From DQ towards DQG, one inequality at a time: CPO with C–P–O at 105°, (5e, 4o)

The model geometry is Cs, with these bond lengths in Å: C–P 1.65; P–O 1.49. Angle: O–P–C 153°. From there the angle C–P–O is set to 105°. H is the Coulomb Hamiltonian of 5 electrons in the 4 natural orbitals of a ²A″ CASSCF/cc-pVDZ solution, with 12 inner orbitals (11 a′, 1 a″) kept full. This finite model is defined by its integrals in double precision, and its lower bounds say nothing about the continuum.

Orbitals (Cs labels; main atomic weights):
1 (a′): on C; C 2s 70%, P 3p 12%
2 (a″): π(P–O); O 2p 53%, P 3p 38%
3 (a″): mixed π; C 2p 68%, O 2p 26%
4 (a″): π*(C–P, P–O); P 3p 53%, O 2p 21%

The determinant Φ with occupations |2210⟩ and unpaired spins up lies at −453.2448 hartree. E is H's lowest doublet eigenvalue, in millihartree (mEh) from there, and −E will be called the correlation energy. Starting from the DQ lower bound, how much does each short violated inequality of type G buy?

Energy bounds are rounded outwards (lower ones down, upper ones up). The gaps and percentages that follow come from the printed numbers, and are rounded up where marked ≤.

⟨H⟩ is linear in the one- and two-electron density matrices (the moments), so its minimum under conditions that every state obeys is a lower bound, here certified in interval arithmetic. The minimizing moments are called the optimum. With annihilators a, occupations n = a†a and their total N, ⟨B†B⟩ ≥ 0 for any linear combination B of monomials aa (D), a†a† (Q) or a†a (G). With S_z = S = 1/2, the sum rules are ⟨X(N↑ − 3)⟩ = ⟨X(N↓ − 2)⟩ = ⟨XS₊⟩ = 0 for X = 1 or a†a.

Full CI (11 ²A″ functions) gives a state Ψ with the leading weights |2210⟩ 0.936, |2111⟩ 0.035, |2012⟩ 0.020, |2021⟩ 0.0054, |2102⟩ 0.0018, |0221⟩ 0.0011 and occupations 1.997, 1.913, 1.005, 0.086. Ψ proves E ≤ −45.2042 and is numerically exact, so a lower bound's gap to that is its own slack. DQ gives E ≥ −45.907, a gap of 1.6% of the correlation energy, and DQG gives E ≥ −45.2043 (≤ 0.00023%, in 0.1 s). Each step below finds a few monomials that expose a violation in the last optimum, imposes the condition on all their combinations (a small block of its matrix), and minimizes again. Progress is given as a share of the way from DQ to DQG. Moments are uncertified, and those of the DQ optimum include the occupations 1.994, 1.913, 1.009, 0.085.

Step 1. The optimum violates G on orbitals 2 [π(P–O)] and 4 [π*(C–P, P–O)]. Take B₁ = a†₄↑a₂↓ and B₂ = a†₄↑a₄↓.
rounded mean of | Ψ | DQ
B₁†B₁ = n₂↓(1−n₄↑) = n₂↓ − n₂↓n₄↑ | 0.9361 | 0.9361
B₂†B₂ = (1−n₄↑)n₄↓ = n₄↓ − n₄↑n₄↓ | 0.0057 | 0.0046
B₁†B₂ = (1 − n₄↑)a†₂↓a₄↓ | −0.0729 | −0.0750
In the last column the cross term's size exceeds the Cauchy–Schwarz limit √(0.9361×0.0046) = 0.0656. For B = B₁ + 10B₂, ⟨B†B⟩ = 0.9361 + 100×0.0046 − 20×0.0750 = −0.1039, against 0.0481 in Ψ. Then E ≥ −45.592, up by 0.315, and 45% of the way.

Step 2. The optimum violates G on orbital 1 [on C]. For B = a†₁↑a₁↓, B†B = (1−n₁↑)n₁↓ = n₁↓ − n₁↑n₁↓ has the rounded mean 0.0000 in Ψ, but −0.0007 in that optimum. Then E ≥ −45.478, up by 0.114, and 61% of the way.

Step 3. The optimum violates G on orbitals 3 [mixed π] and 4 [π*(C–P, P–O)]. Take B₁ = a†₃↑a₄↓ and B₂ = a†₄↑a₃↓.
rounded mean of | Ψ | after step 2
B₁†B₁ = (1−n₃↑)n₄↓ = n₄↓ − n₃↑n₄↓ | 0.0018 | 0.0021
B₂†B₂ = n₃↓(1−n₄↑) = n₃↓ − n₃↓n₄↑ | 0.0004 | 0.0004
B₁†B₂ = a†₄↓a₃↑a†₄↑a₃↓ = −a†₄↑a†₄↓a₃↓a₃↑ | 0.0009 | 0.0019
For B = B₁ − B₂, the last column gives ⟨B†B⟩ = 0.0021 + 0.0004 − 2×0.0019 = −0.0013, against 0.0004 in Ψ. Then E ≥ −45.403, up by 0.075, and 72% of the way.

Step 4. The optimum violates G on orbitals 2 [π(P–O)], 3 [mixed π] and 4 [π*(C–P, P–O)]. Take B₁ = a†₄↑a₂↓, B₂ = a†₄↑a₄↓ and B₃ = a†₄↑a₃↓.
rounded mean of | Ψ | after step 3
B₁†B₁ = n₂↓(1−n₄↑) = n₂↓ − n₂↓n₄↑ | 0.9361 | 0.9353
B₂†B₂ = (1−n₄↑)n₄↓ = n₄↓ − n₄↑n₄↓ | 0.0057 | 0.0058
B₃†B₃ = n₃↓(1−n₄↑) = n₃↓ − n₃↓n₄↑ | 0.0004 | 0.0008
B₁†B₂ = (1 − n₄↑)a†₂↓a₄↓ | −0.0729 | −0.0739
B₁†B₃ = (1 − n₄↑)a†₂↓a₃↓ | −0.0195 | −0.0153
B₂†B₃ = (1 − n₄↑)a†₄↓a₃↓ | 0.0015 | 0.0001
For B = B₁ + 9B₂ + 7B₃, the last column gives ⟨B†B⟩ = 0.9353 + 81×0.0058 + 49×0.0008 − 18×0.0739 − 14×0.0153 + 126×0.0001 = −0.0875, against 0.0212 in Ψ. Then E ≥ −45.315, up by 0.088, and 84% of the way.

Step 5. The optimum violates G on orbitals 2 [π(P–O)], 3 [mixed π] and 4 [π*(C–P, P–O)]. Take B₁ = a†₄↑a₃↓ and B₂ = a†₃↑a₂↓.
rounded mean of | Ψ | after step 4
B₁†B₁ = n₃↓(1−n₄↑) = n₃↓ − n₃↓n₄↑ | 0.00041 | 0.00065
B₂†B₂ = n₂↓(1−n₃↑) = n₂↓ − n₂↓n₃↑ | 0.00023 | −0.00012
B₁†B₂ = a†₃↓a₄↑a†₃↑a₂↓ = a†₃↑a†₃↓a₄↑a₂↓ | 0.00031 | 0.00058
The last column's −0.00012 for B₂ is already impossible, and the cross term makes it worse. For B = B₁ − B₂, ⟨B†B⟩ = 0.00065 − 0.00012 − 2×0.00058 = −0.00063, against 0.00002 in Ψ. Then E ≥ −45.266, up by 0.049, and 91% of the way.

Step 6. The optimum violates G on orbitals 1 [on C], 2 [π(P–O)], 3 [mixed π] and 4 [π*(C–P, P–O)]. Take B₁ = a†₃↑a₁↑, B₂ = a†₁↓a₂↓ and B₃ = a†₁↓a₄↓.
rounded mean of | Ψ | after step 5
B₁†B₁ = n₁↑(1−n₃↑) = n₁↑ − n₁↑n₃↑ | 0.02510 | 0.02514
B₂†B₂ = (1−n₁↓)n₂↓ = n₂↓ − n₁↓n₂↓ | 0.00156 | 0.00110
B₃†B₃ = (1−n₁↓)n₄↓ = n₄↓ − n₁↓n₄↓ | 0.00057 | 0.00081
B₁†B₂ = a†₁↑a₃↑a†₁↓a₂↓ = −a†₁↑a†₁↓a₃↑a₂↓ | 0.00400 | 0.00386
B₁†B₃ = a†₁↑a₃↑a†₁↓a₄↓ = a†₁↑a†₁↓a₄↓a₃↑ | −0.00088 | −0.00075
B₂†B₃ = (1 − n₁↓)a†₂↓a₄↓ | −0.00026 | 0.00093
For B = B₁ − 4B₂ + 4B₃, the last column gives ⟨B†B⟩ = 0.02514 + 16×0.00110 + 16×0.00081 − 8×0.00386 − 8×0.00075 − 32×0.00093 = −0.01094, against 0.02846 in Ψ. Then E ≥ −45.261, up by 0.005, and 92% of the way.

Step 7. The optimum violates G on orbitals 2 [π(P–O)] and 3 [mixed π]. Take B₁ = a†₂↑a₂↓ and B₂ = a†₂↑a₃↓.
rounded mean of | Ψ | after step 6
B₁†B₁ = (1−n₂↑)n₂↓ = n₂↓ − n₂↑n₂↓ | 0.00587 | 0.00579
B₂†B₂ = (1−n₂↑)n₃↓ = n₃↓ − n₂↑n₃↓ | 0.00544 | 0.00548
B₁†B₂ = (1 − n₂↑)a†₂↓a₃↓ | 0.00565 | 0.00585
In the last column the cross term's size exceeds the Cauchy–Schwarz limit √(0.00579×0.00548) = 0.00563. For B = B₁ − B₂, ⟨B†B⟩ = 0.00579 + 0.00548 − 2×0.00585 = −0.00043, against 0.00001 in Ψ. Then E ≥ −45.251, up by 0.010, and 93% of the way.

Step 8. The optimum violates G on orbitals 1 [on C] and 4 [π*(C–P, P–O)]. Take B₁ = a†₄↑a₁↓ and B₂ = a†₁↑a₄↓.
rounded mean of | Ψ | after step 7
B₁†B₁ = n₁↓(1−n₄↑) = n₁↓ − n₁↓n₄↑ | 0.94217 | 0.94197
B₂†B₂ = (1−n₁↑)n₄↓ = n₄↓ − n₁↑n₄↓ | 0.00057 | 0.00039
B₁†B₂ = a†₁↓a₄↑a†₁↑a₄↓ = −a†₁↑a†₁↓a₄↓a₄↑ | 0.02157 | 0.02385
In the last column the cross term's size exceeds the Cauchy–Schwarz limit √(0.94197×0.00039) = 0.01917. For B = B₁ − 29B₂, ⟨B†B⟩ = 0.94197 + 841×0.00039 − 58×0.02385 = −0.11334, against 0.17048 in Ψ. Then E ≥ −45.245, up by 0.006, and 94% of the way.

Step 9. The optimum violates G on orbitals 1 [on C] and 4 [π*(C–P, P–O)]. Take B₁ = a†₄↑a₁↑ and B₂ = a†₁↓a₄↓.
rounded mean of | Ψ | after step 8
B₁†B₁ = n₁↑(1−n₄↑) = n₁↑ − n₁↑n₄↑ | 0.94217 | 0.94214
B₂†B₂ = (1−n₁↓)n₄↓ = n₄↓ − n₁↓n₄↓ | 0.00057 | 0.00047
B₁†B₂ = a†₁↑a₄↑a†₁↓a₄↓ = a†₁↑a†₁↓a₄↓a₄↑ | −0.02157 | −0.02342
In the last column the cross term's size exceeds the Cauchy–Schwarz limit √(0.94214×0.00047) = 0.02104. For B = B₁ + 32B₂, ⟨B†B⟩ = 0.94214 + 1024×0.00047 − 64×0.02342 = −0.07546, against 0.14537 in Ψ. Then E ≥ −45.245, with no visible gain.

Step 10. The optimum violates G on orbitals 1 [on C], 3 [mixed π] and 4 [π*(C–P, P–O)]. Take B₁ = a†₄↑a₁↑, B₂ = a†₁↓a₃↓ and B₃ = a†₁↓a₄↓.
rounded mean of | Ψ | after step 9
B₁†B₁ = n₁↑(1−n₄↑) = n₁↑ − n₁↑n₄↑ | 0.94217 | 0.94214
B₂†B₂ = (1−n₁↓)n₃↓ = n₃↓ − n₁↓n₃↓ | 0.00112 | 0.00156
B₃†B₃ = (1−n₁↓)n₄↓ = n₄↓ − n₁↓n₄↓ | 0.00057 | 0.00058
B₁†B₂ = a†₁↑a₄↑a†₁↓a₃↓ = −a†₁↑a†₁↓a₄↑a₃↓ | −0.03211 | −0.03186
B₁†B₃ = a†₁↑a₄↑a†₁↓a₄↓ = a†₁↑a†₁↓a₄↓a₄↑ | −0.02157 | −0.02339
B₂†B₃ = (1 − n₁↓)a†₃↓a₄↓ | 0.00073 | 0.00033
For B = B₁ + 11B₂ + 18B₃, the last column gives ⟨B†B⟩ = 0.94214 + 121×0.00156 + 324×0.00058 − 22×0.03186 − 36×0.02339 + 396×0.00033 = −0.09346, against 0.06851 in Ψ. Then E ≥ −45.237, up by 0.008, and 95% of the way.

Some later steps, taken in the same way:
step | type | the block's lowest eigenvalue | E ≥ | of the way | gap over −E
15 | G | −0.000040 | −45.216 | 98% | 0.026%
17 | G | −0.000016 | −45.215 | 98% | 0.024%

At step 10, withdrawing the block of step 1, 2, 3, 4, 5, 6, 7, 8, 9 or 10 would cost under 0.001, 0.134, 0.026, 0.105, 0.054, 0.001, 0.014, 0.007, under 0.001 or 0.008 mEh. After step 17 the search finds nothing more to add. After step 17, the whole matrix still has an eigenvalue of −0.00030 in G.